Order of two Bloch levels at Y in an orthorhombic lattice with space group Pnma

A particle in the infinite continuum has H = −∇² + V, with

V = 0.3 C₁ − 0.4 C₂ − 0.3 C₃
C₁ = cos x cos z
C₂ = sin y sin z
C₃ = sin x sin y cos z

The coordinates are the phases bᵢ·r of the cell's reciprocal basis, so ∇² = ∂x² + 1.5∂y² + 0.5∂z², with energies in units of ħ²b₁²/2m. Reciprocal vectors G = (h, j, l) have integer entries, and |G|² = h² + 1.5j² + 0.5l².

At Bloch vector k = (0, 1/2, 0), sector A is odd under (x, y, z) → (x + π, −y + π, −z + π) and (x, −y + π, z). Sector B is odd under (x, −y + π, z) and (x + π, y, −z + π). Bound their lowest levels, E_A and E_B, and Δ = E_B − E_A.

Bounds are rounded outwards (lower ones down, upper ones up), and each term in a sum's upper bound is rounded up. Percentages, and bounds on Δ for this V, come from the printed numbers.

Term by term V ≥ −(0.3×1 + 0.4×1 + 0.3×1) = −1, and subdividing the cell proves V ≥ v = −0.584.

Sector A has symmetrized waves of kinetic energy 0.375, 0.875, 1.875, …, of which seven are needed.

function | kinetic energy t | mean square
f₁ = cos(y/2) − sin(y/2) | 0.375 | 1
f₂ = cos(y/2) sin z − sin(y/2) sin z | 0.875 | 1/2
f₃ = cos(x + y/2) cos z + sin(x − y/2) cos z | 1.875 | 1/2
f₄ = sin(x + y/2) cos z − cos(x − y/2) cos z | 1.875 | 1/2
f₅ = cos(3y/2) sin z + sin(3y/2) sin z | 3.875 | 1/2
f₆ = cos(x + 3y/2) cos z − sin(x − 3y/2) cos z | 4.875 | 1/2
f₇ = sin(x + 3y/2) cos z + cos(x − 3y/2) cos z | 4.875 | 1/2

C₁f₁ = (1/2) f₃ − (1/2) f₄
C₂f₁ = −(1/2) f₂ + (1/2) f₅
C₃f₁ = −(1/4) f₃ − (1/4) f₄ − (1/4) f₆ + (1/4) f₇
Vf₁ = 0.2 f₂ + 0.225 f₃ − 0.075 f₄ − 0.2 f₅ + 0.075 f₆ − 0.075 f₇

So f₁ has energy θ = 0.375, and squared couplings (after normalization) w₂ = 0.2²/2 = 0.02, w₃ = 0.225²/2 = 0.0253125, w₄ = 0.075²/2 = 0.0028125, w₅ = 0.2²/2 = 0.02, w₆ = 0.075²/2 = 0.0028125 and w₇ = 0.075²/2 = 0.0028125. W = V − v is nonnegative with mean 0.584 in f₁, so Cauchy–Schwarz gives W ≥ |Wf₁⟩⟨Wf₁|/⟨f₁, Wf₁⟩ (Aronszajn). This rank-one term lifts the lowest level of −∇² + v from −0.209 to at least E, for any E between that and the next level, 0.291, at which Σ w/(t + v − E) ≤ 0.584²/(E + 0.209) − 0.584. At E = 0.19 the left side is 0.02/0.101 + 0.028125/1.101 + 0.02/3.101 + 0.005625/4.101 ≤ 0.199 + 0.026 + 0.007 + 0.002 = 0.234 and the right is at least 0.27, so E_A ≥ 0.19. V averages 0 in f₂, so f₁ + u f₂ has energy (0.375 + 0.2 u + 0.4375 u²)/(1 + 0.5 u²), and u = −0.37 gives E_A ≤ 0.34.

Sector B starts at t = 0.875, 1.375, 1.375, …, of which eleven are needed.

function | t | mean square
g₁ = cos(y/2) cos z − sin(y/2) cos z | 0.875 | 1/2
g₂ = cos(x + y/2) + sin(x − y/2) | 1.375 | 1
g₃ = sin(x + y/2) − cos(x − y/2) | 1.375 | 1
g₄ = cos(y/2) sin 2z − sin(y/2) sin 2z | 2.375 | 1/2
g₅ = cos(x + y/2) cos 2z + sin(x − y/2) cos 2z | 3.375 | 1/2
g₆ = sin(x + y/2) cos 2z − cos(x − y/2) cos 2z | 3.375 | 1/2
g₇ = cos(x + 3y/2) − sin(x − 3y/2) | 4.375 | 1
g₈ = sin(x + 3y/2) + cos(x − 3y/2) | 4.375 | 1
g₉ = cos(3y/2) sin 2z + sin(3y/2) sin 2z | 5.375 | 1/2
g₁₀ = cos(x + 3y/2) cos 2z − sin(x − 3y/2) cos 2z | 6.375 | 1/2
g₁₁ = sin(x + 3y/2) cos 2z + cos(x − 3y/2) cos 2z | 6.375 | 1/2

C₁g₁ = (1/4) g₂ − (1/4) g₃ + (1/4) g₅ − (1/4) g₆
C₂g₁ = −(1/4) g₄ + (1/4) g₉
C₃g₁ = −(1/8) g₂ − (1/8) g₃ − (1/8) g₅ − (1/8) g₆ − (1/8) g₇ + (1/8) g₈ − (1/8) g₁₀ + (1/8) g₁₁
Vg₁ = 0.1125 g₂ − 0.0375 g₃ + 0.1 g₄ + 0.1125 g₅ − 0.0375 g₆ + 0.0375 g₇ − 0.0375 g₈ − 0.1 g₉ + 0.0375 g₁₀ − 0.0375 g₁₁

Here θ = 0.875, and w₂ = 0.1125²×2 = 0.0253125, w₃ = 0.0375²×2 = 0.0028125, w₄ = 0.1² = 0.01, w₅ = 0.1125² = 81/6400, w₆ = 0.0375² = 9/6400, w₇ = 0.0375²×2 = 0.0028125, w₈ = 0.0375²×2 = 0.0028125, w₉ = 0.1² = 0.01, w₁₀ = 0.0375² = 9/6400 and w₁₁ = 0.0375² = 9/6400. Now W has mean 0.584, and E = 0.68 lies between 0.291 and 0.791. The sum is 0.028125/0.111 + 0.01/1.111 + 0.0140625/2.111 + 0.005625/3.111 + 0.01/4.111 + 0.0028125/5.111 ≤ 0.254 + 0.010 + 0.007 + 0.002 + 0.003 + 0.001 = 0.277, against 0.584²/0.389 − 0.584 ≥ 0.292, so E_B ≥ 0.68. V averages 0 in g₂, so g₁ + u g₂ has energy (0.875 + 0.45 u + 2.75 u²)/(1 + 2 u²), and u = −0.21 gives E_B ≤ 0.83.

So far 0.34 ≤ Δ ≤ 0.64, which already puts A lower. Now let P project on a sector's n functions of least kinetic energy, listed above or not. Ritz's upper bound ignores the rest. Schur's lower bound keeps the couplings to them, but lowers V to −0.584 among them. Aronszajn's lowers W = V + 0.584 ≥ 0 to WP(PWP)⁻¹PW, and also bounds the second level, which Temple's inequality needs.

sector | n | Ritz (upper) | Schur | Aronszajn | Temple | (upper − best lower)/splitting | time
A | 1 | 0.38 | 0.17 | 0.19 | −0.49 | 39% | 4 ms
A | 4 | 0.3209 | 0.3116 | 0.3119 | 0.2705 | 1.8% | 4 ms
A | 9 | 0.3145 | 0.3128 | 0.3128 | 0.3029 | 0.34% | 4 ms
A | 23 | 0.313064 | 0.313043 | 0.313044 | 0.312791 | 0.0041% | 6 ms
A | 55 | 0.31304543 | 0.31304529 | 0.31304529 | 0.31304239 | 2.8×10⁻⁵% | 10 ms
B | 1 | 0.88 | 0.65 | 0.68 | no bound | 41% | 4 ms
B | 3 | 0.824 | 0.799 | 0.800 | 0.708 | 4.9% | 4 ms
B | 8 | 0.8113 | 0.8054 | 0.8056 | 0.7703 | 1.2% | 4 ms
B | 19 | 0.80675 | 0.80620 | 0.80620 | 0.80122 | 0.11% | 5 ms
B | 42 | 0.8062543 | 0.8062516 | 0.8062516 | 0.8062012 | 0.00055% | 8 ms

Hence 0.49320617 ≤ Δ ≤ 0.49320901, and A is lower. Among all the levels at this k (uncertified), E_A is shared by bands 1 and 2 and E_B is shared by bands 3 and 4.

First-order perturbation theory gives Δ = 0.5. Second order gives 0.375 − 0.02/0.5 − 0.028125/1.5 − 0.02/3.5 − 0.005625/4.5 ≈ 0.3093 for A, which is provably too low, by about 0.76% of |Δ|. For B it gives 0.875 − 0.028125/0.5 − 0.01/1.5 − 0.0140625/2.5 − 0.005625/3.5 − 0.01/4.5 − 0.0028125/5.5 ≈ 0.8021, which is provably too low, by about 0.84% of |Δ|.

With λV in place of V, the two unrounded second-order sums predict Δ ≈ 0.5 − 0.007168 λ².

λ | predicted | certified Δ
−1 | 0.493 | [0.493, 0.494]
0.25 | 0.500 | [0.499, 0.500]
0.5 | 0.498 | [0.498, 0.499]
1 | 0.493 | [0.493, 0.494]
2 | 0.471 | [0.475, 0.476]
4 | 0.385 | [0.427, 0.428]